An exciton in a polarizable monolayer in a magnetic field

The Rytova–Keldysh attraction with screening length r₀ = 10 is v = ∫₀^∞ e^(−t) dt/√(r² + 100t²). In excitonic units the relative motion in the continuum plane has H = −½∇² + V, with V = −v + 0.0002r² for equal masses and zero pseudomomentum in a field B = 0.04. Enclose E, the lowest level with angular momentum m = 3.

Bounds are rounded outwards (lower ones down, upper ones up), and coefficients so as to lower each tangent and raise the parabola. Gaps and percentages come from the printed numbers.

On radial functions, with measure r dr, H = −½(d²/dr² + (1/r)d/dr) + 4.5/r² + V. Near 0, v ≈ 0.1 ln(11.23/r) + 0.01r, and far out v ≈ 1/r − 100/r³. Since V ≥ −1/r, the Coulomb level with no nodes, n = 7/2, gives E ≥ −1²/(2·3.5²) = −2/49. V is convex in 1/r, so it lies above its tangent at r = 11, 0.05369 − 1.1/r. Hence E ≥ 0.05369 − 1.1²/(2·3.5²) ≥ 0.0043. V is concave in r², so it lies below the parabola −0.0907 + 0.0003715r² that touches at r = 12. Its frequency is ω = √0.000743, so E ≤ −0.0907 + 4ω ≤ 0.0184.

The positive function ψ = r³ (r + 90)^(189) exp(−2.185r) has
  Hψ/ψ = V − 2.3871125 + 0.2975/r + 420.315/(r + 90) − 17766/(r + 90)².
Interval arithmetic shows that this exceeds 0.0133 everywhere, so by Barta's theorem E does too.
Some values, each from the unrounded v:
r | r·v | V | tangent | parabola | Hψ/ψ
0.4 | 0.135 | −0.337 | −2.70 | −0.0906 | 0.495
1 | 0.251 | −0.251 | −1.05 | −0.0903 | 0.133
3 | 0.470 | −0.155 | −0.313 | −0.0874 | 0.0228
6 | 0.637 | −0.0989 | −0.130 | −0.0773 | 0.0141
9 | 0.731 | −0.0651 | −0.0685 | −0.0606 | 0.0138
10 | 0.755 | −0.0555 | −0.0563 | −0.0536 | 0.0137
20 | 0.881 | 0.0359 | −0.00131 | 0.0579 | 0.0165
30 | 0.930 | 0.149 | 0.0170 | 0.244 | 0.0407
60 | 0.977 | 0.704 | 0.0354 | 1.25 | 0.334

Temple's E ≥ ⟨H⟩ − variance/(ρ − ⟨H⟩) needs a floor ρ under all but one level of m = 3. The tangent at r = 13, with n = 9/2, gives 0.0866 − 1.495²/(2·4.5²) ≥ 0.0314. Counting nodes in a staircase below V gives ρ = 0.0579. The trial φ = r³ (1 + 0.41r)exp(−0.41r) has Hφ = r³ (0.6724 − 0.0344605r)exp(−0.41r) + Vφ, so ⟨H⟩ ≈ 0.05603 − 0.07128 + 0.03054 = 0.01529, the first term being kinetic, with variance 1.59e-4. Subtracting 1.59e-4/0.0426 gives E ≥ 0.0115.

Lehmann's and Ritz's bounds from r³ (1 + αr)exp(−αr), with a geometric sequence of α chosen afresh in each row. The moments (uncertified) are Ritz's, and the variance is that of the mixture with the highest Temple bound. Gaps are relative to the last ⟨v⟩.
functions | first α | ratio | ⟨r⟩ | ⟨v⟩ | variance | lower | upper | gap/⟨v⟩ | seconds, given the α
1 | 0.41 | – | 11.7 | 0.0713 | 1.6e-4 | 0.0115 | 0.0153 | 0.054 | 0.006
2 | 0.46 | 1.2 | 11.8 | 0.0702 | 4.5e-5 | 0.01323 | 0.01423 | 0.014 | 0.007
3 | 0.33 | 1.3 | 11.7 | 0.0706 | 2.7e-5 | 0.01345 | 0.01398 | 0.0075 | 0.009
5 | 0.4 | 1.2 | 11.7 | 0.0704 | 2.5e-6 | 0.013805 | 0.013848 | 6.1e-4 | 0.01
8 | 0.2 | 1.2 | 11.7 | 0.0704 | 2.1e-6 | 0.013826 | 0.013839 | 1.8e-4 | 0.02
12 | 0.3 | 1.2 | 11.7 | 0.0704 | 1.9e-8 | 0.01383599 | 0.01383634 | 5.0e-6 | 0.02
17 | 0.2 | 1.2 | 11.7 | 0.0704 | 1.8e-9 | 0.013836278 | 0.013836317 | 5.5e-7 | 0.03

So 0.013836278 ≤ E ≤ 0.013836317. Half of the variance comes from r < 10 with one function, and from r < 33 with 17. Relative to ⟨v⟩, the earlier lower bounds fall short of the best upper one by 78% (Coulomb), 14% (tangent) and 0.76% (Barta).

Some low levels:
m, level | tangent | parabola | lower | upper
0, 1 | −0.1602 | −0.1012 | −0.129629 | −0.129626
1, 1 | −0.0689 | −0.0454 | −0.057201 | −0.057197
0, 2 | −0.0689 | −0.0104 | −0.033172 | −0.033167
2, 1 | −0.02688 | −0.0104 | −0.017137 | −0.017136
1, 2 | −0.02688 | 0.0184 | 0.002192 | 0.002194
0, 3 | −0.02688 | 0.0444 | 0.022525 | 0.022564
So 2p lies at least 0.024 below 2s.